A rank-one comparison for the transverse-field Ising model on a graph of five sites and six bonds

Each site has a spin ½ with Pauli matrices X, Y, Z, and a string is a product of these. Enclose the lowest eigenvalue E₀ of
  (a) H = 2Z₁Z₂ + 2Z₁Z₃ + Z₂Z₃ + Z₂Z₄ + Z₃Z₄ + 2Z₄Z₅ − 3X₁ − 3X₂ − 3X₃ − 3X₄ − 4X₅
  (b) H = 2Z₁Z₂ + 2Z₁Z₃ + Z₂Z₃ + 2Z₂Z₄ + 2Z₃Z₄ + 2Z₄Z₅ − 4X₁ − 5X₂ − 5X₃ − 5X₄ − 4X₅
  (c) H = 2Z₁Z₂ + 2Z₁Z₃ + Z₂Z₃ + 2Z₂Z₄ + 2Z₃Z₄ + Z₄Z₅ − 3X₁ − 3X₂ − 3X₃ − 3X₄ − 2X₅

Bounds, including intermediate ones, are rounded outwards (lower ones down, upper ones up). Percentages come from the rounded numbers as printed.

(a) Write H = T + V, with T the field. Flipping all spins changes neither. In the Z basis and in binary order from all up, with the first spin kept up, V = 9, 5, 1, 5, 1, −3, −3, 1, 1, −3, −3, 1, −3, −7, −3, 1. Adding the two minima gives E₀ ≥ −16 − 7 = −23.

By Perron–Frobenius the ground state is even under that flip, and an even excitation of T's ground state φ reverses at least two X's. In the even sector, T's lowest level is −16 and its next is Δ = 2(3 + 3) = 12 higher, so there T ≥ −4 − 12|φ⟩⟨φ|. With D = V + 13.15, this gives H + 17.15 ≥ D − Δ|φ⟩⟨φ|. As D is positive, the right side is nonnegative just when ⟨φ|D⁻¹|φ⟩ ≤ 1/Δ, and φ weights all configurations equally. Counting equal values of V together, 16⟨φ|D⁻¹|φ⟩ is
  1/6.15 + 6/10.15 + 6/14.15 + 2/18.15 + 1/22.15 ≤ 1.3332 ≤ 16/12,
which proves E₀ ≥ −17.15.

For an upper bound, take these blocks side by side (unnormalized, with Z = 1 on ↑):
  2|↑↑↑⟩ + 3|↑↑↓⟩ + 3|↑↓↑⟩ + 4|↑↓↓⟩ + 4|↓↑↑⟩ + 3|↓↑↓⟩ + 3|↓↓↑⟩ + 2|↓↓↓⟩ on sites 1, 2 and 3, with ⟨X₁⟩ = 17/19, ⟨X₂⟩ = ⟨X₃⟩ = 18/19, ⟨Z₂⟩ = ⟨Z₃⟩ = 0, ⟨Z₁Z₂⟩ = ⟨Z₁Z₃⟩ = −6/19, ⟨Z₂Z₃⟩ = 1/19
  3|↑↑⟩ + 4|↑↓⟩ + 4|↓↑⟩ + 3|↓↓⟩ on sites 4 and 5, with ⟨X₄⟩ = ⟨X₅⟩ = 24/25, ⟨Z₄⟩ = 0, ⟨Z₄Z₅⟩ = −7/25
A term's mean is the product of its parts' means in the blocks. This gives ⟨H⟩ = 2·(−6/19) + 2·(−6/19) + 1/19 + 2·(−7/25) − 3·(17/19) − 3·(18/19) − 3·(18/19) − 3·(24/25) − 4·(24/25) = −8008/475 ≤ −16.8589.

Hence −17.15 ≤ E₀ ≤ −16.8589, a gap of 34% of the trial energy's depth below the lowest level of the field alone (at −16). Numerically (uncertified) E₀ ≈ −17.0589, so the upper bound has 69% of the slack.

(b) Now V = 11, 7, −1, 3, 1, −3, −3, 1, 1, −3, −3, 1, −5, −9, −1, 3. Adding the two minima gives E₀ ≥ −23 − 9 = −32.

In the even sector, T's lowest level is −23 and its next is Δ = 2(4 + 4) = 16 higher, so there T ≥ −7 − 16|φ⟩⟨φ|. With D = V + 17.27, this gives H + 24.27 ≥ D − Δ|φ⟩⟨φ|. Then 16⟨φ|D⁻¹|φ⟩ is
  1/8.27 + 1/12.27 + 4/14.27 + 2/16.27 + 4/18.27 + 2/20.27 + 1/24.27 + 1/28.27 ≤ 0.9999 ≤ 16/16,
which proves E₀ ≥ −24.27.

For an upper bound, start from the state with X₁ = X₂ = X₃ = X₄ = X₅ = 1. With c = cos θ and s = sin θ, U = exp(iθG/2) has U†PU = cP + i·sPG if P anticommutes with G. Apply U in turn for
  G = Y₁Z₃, c₁ = 40/41, s₁ = −9/41
  G = Y₄Z₅, c₂ = 40/41, s₂ = −9/41
  G = Y₁Z₂, c₃ = 40/41, s₃ = −9/41
  G = Y₃Z₄, c₄ = 40/41, s₄ = −9/41
Only products of the fixed strings have nonzero means in the starting state, so ⟨Z₁Z₂⟩ = c₁s₃ = −360/1681, ⟨Z₁Z₃⟩ = s₁c₃c₄ = −14400/68921, ⟨Z₂Z₃⟩ = ⟨Z₂Z₄⟩ = 0, ⟨Z₃Z₄⟩ = c₁s₄ = −360/1681, ⟨Z₄Z₅⟩ = s₂ = −9/41, ⟨X₁⟩ = c₁c₃ = 1600/1681, ⟨X₂⟩ = c₃ = 40/41, ⟨X₃⟩ = c₁c₄ = 1600/1681, ⟨X₄⟩ = c₂c₄ = 1600/1681, ⟨X₅⟩ = c₂ = 40/41. This gives ⟨H⟩ = 2·(−360/1681) + 2·(−14400/68921) + 2·(−360/1681) + 2·(−9/41) − 4·(1600/1681) − 5·(40/41) − 5·(1600/1681) − 5·(1600/1681) − 4·(40/41) ≤ −23.8194.

Hence −24.27 ≤ E₀ ≤ −23.8194, a gap of 55% of the trial energy's depth below the lowest level of the field alone (at −23). Numerically E₀ ≈ −24.0500, so the upper bound has 51% of the slack.

(c) Now V = 10, 8, 0, 2, 0, −2, −2, 0, 0, −2, −2, 0, −6, −8, 0, 2. Adding the two minima gives E₀ ≥ −14 − 8 = −22.

In the even sector, T's lowest level is −14 and its next is Δ = 2(2 + 3) = 10 higher, so there T ≥ −4 − 10|φ⟩⟨φ|. With D = V + 11.77, this gives H + 15.77 ≥ D − Δ|φ⟩⟨φ|. Then 16⟨φ|D⁻¹|φ⟩ is
  1/3.77 + 1/5.77 + 4/9.77 + 6/11.77 + 2/13.77 + 1/19.77 + 1/21.77 ≤ 1.5996 ≤ 16/10,
which proves E₀ ≥ −15.77.

For an upper bound, start from the state with X₁ = X₂ = X₃ = X₄ = X₅ = 1. Apply U in turn for
  G = Y₁Z₃, c₁ = 24/25, s₁ = −7/25
  G = Z₃Y₄, c₂ = 24/25, s₂ = −7/25
  G = Y₂Z₄, c₃ = 24/25, s₃ = −7/25
  G = Y₁Z₂, c₄ = 24/25, s₄ = −7/25
Then ⟨Z₁Z₂⟩ = s₁s₂s₃c₄ + c₁s₄ = −113232/390625, ⟨Z₁Z₃⟩ = s₁c₄ + c₁s₂s₃s₄ = −113232/390625, ⟨Z₂Z₃⟩ = s₂s₃ = 49/625, ⟨Z₂Z₄⟩ = s₃ = −7/25, ⟨Z₃Z₄⟩ = s₂ = −7/25, ⟨Z₄Z₅⟩ = 0, ⟨X₁⟩ = c₁c₄ − s₁s₂s₃s₄ = 357599/390625, ⟨X₂⟩ = c₃c₄ = 576/625, ⟨X₃⟩ = c₁c₂ = 576/625, ⟨X₄⟩ = c₂c₃ = 576/625, ⟨X₅⟩ = 1. This gives ⟨H⟩ = 2·(−113232/390625) + 2·(−113232/390625) + 49/625 + 2·(−7/25) + 2·(−7/25) − 3·(357599/390625) − 3·(576/625) − 3·(576/625) − 3·(576/625) − 2 ≤ −15.2418.

Hence −15.77 ≤ E₀ ≤ −15.2418, a gap of 43% of the trial energy's depth below the lowest level of the field alone (at −14). Numerically E₀ ≈ −15.3980, so the lower bound has 70% of the slack.